Squares of differential operators for a position-dependent mass

(a) On the line, with p = −i d/dx, let H = 4px²p + p² + 4x⁴ + 3x. Enclose E₀, the infimum of ⟨H⟩.
(b) As in (a), with H = 4px²p + p² + 4x⁴ + 4x.

Bounds are rounded outwards (lower ones down, upper ones up). Gaps and percentages come from the rounded numbers as printed.

(a) H is real, so take ψ real. Products are reduced by parts: ∫fψψ′ = −½∫f′ψ².

The squares
  4‖x²ψ − (9/40)ψ′ − (7/20)ψ‖² = ⟨(81/400)p² + 4x⁴ − (14/5)x² + (9/5)x + 49/100⟩
  4‖xψ′‖² = ⟨4px²p⟩
  (319/400)‖ψ′ + (560/319)xψ + (114/319)ψ‖² = ⟨(319/400)p² + (784/319)x² + (1596/1595)x − 41411/31900⟩
  (546/1595)‖xψ + (53/182)ψ‖² = ⟨(546/1595)x² + (318/1595)x + 8427/290290⟩
add up to ⟨H − 709/910⟩, so E₀ ≥ 709/910 > 0.77.

Mixing xψ′ into the squares does better:
  4‖x²ψ + xψ′ + (3/8)ψ‖² = ⟨4px²p + 4x⁴ − 9x² − 15/16⟩
  ‖ψ′ + 3xψ + (1/2)ψ‖² = ⟨p² + 9x² + 3x − 11/4⟩
These add up to ⟨H − 59/16⟩, so E₀ ≥ 59/16 > 3.68.

The state e^(−5(x + 1/4)²/4) has ⟨px²p⟩ = 53/64, ⟨p²⟩ = 5/4, ⟨x⁴⟩ = 1273/6400 and ⟨x⟩ = −1/4, so E₀ ≤ 53/16 + 5/4 + 1273/1600 − 3/4 = 7373/1600 < 4.61.

So 3.68 ≤ E₀ ≤ 4.61, a gap of 27% of the height above the least value of H's Weyl symbol (3.50). Numerically (uncertified) E₀ ≈ 4.211. On the same scale the lower bounds 0.77 and 3.68 miss it by 98% and 15%, and the upper by 11%.

(b) The squares
  4‖x²ψ − (3/10)ψ′ − (3/10)ψ‖² = ⟨(9/25)p² + 4x⁴ − (12/5)x² + (12/5)x + 9/25⟩
  4‖xψ′‖² = ⟨4px²p⟩
  (16/25)‖ψ′ + (15/8)xψ + (11/16)ψ‖² = ⟨(16/25)p² + (9/4)x² + (33/20)x − 359/400⟩
  (3/20)‖xψ − (1/6)ψ‖² = ⟨(3/20)x² − (1/20)x + 1/240⟩
add up to ⟨H − 8/15⟩, so E₀ ≥ 8/15 > 0.53.

Mixing xψ′ into the squares does better:
  4‖x²ψ + (39/40)xψ′ + (1/20)ψ′ + (3/10)ψ‖² = ⟨(1521/400)px²p + (39/100)pxp + (1/100)p² + 4x⁴ − (93/10)x² − (2/5)x − 81/100⟩
  (79/400)‖xψ′ − (78/79)ψ′ − (240/79)xψ − (28/79)ψ‖² = ⟨(79/400)px²p − (39/100)pxp + (1521/7900)p² + (144/79)x² + (642/395)x − 3931/7900⟩
  (63/79)‖ψ′ + (317/105)xψ + (62/105)ψ‖² = ⟨(63/79)p² + (100489/13825)x² + (39308/13825)x − 29441/13825⟩
  (73/350)‖xψ − (12/73)ψ‖² = ⟨(73/350)x² − (12/175)x + 72/12775⟩
These add up to ⟨H − 501/146⟩, so E₀ ≥ 501/146 > 3.43.

The state e^(−5(x + 1/4)²/4) has ⟨px²p⟩ = 53/64, ⟨p²⟩ = 5/4, ⟨x⁴⟩ = 1273/6400 and ⟨x⟩ = −1/4, so E₀ ≤ 53/16 + 5/4 + 1273/1600 − 1 = 6973/1600 < 4.36.

So 3.43 ≤ E₀ ≤ 4.36, a gap of 24% of the height above the least value of H's Weyl symbol (3.92). Numerically (uncertified) E₀ ≈ 4.030. On the same scale the lower bounds 0.53 and 3.43 miss it by 89% and 15%, and the upper by 8.4%.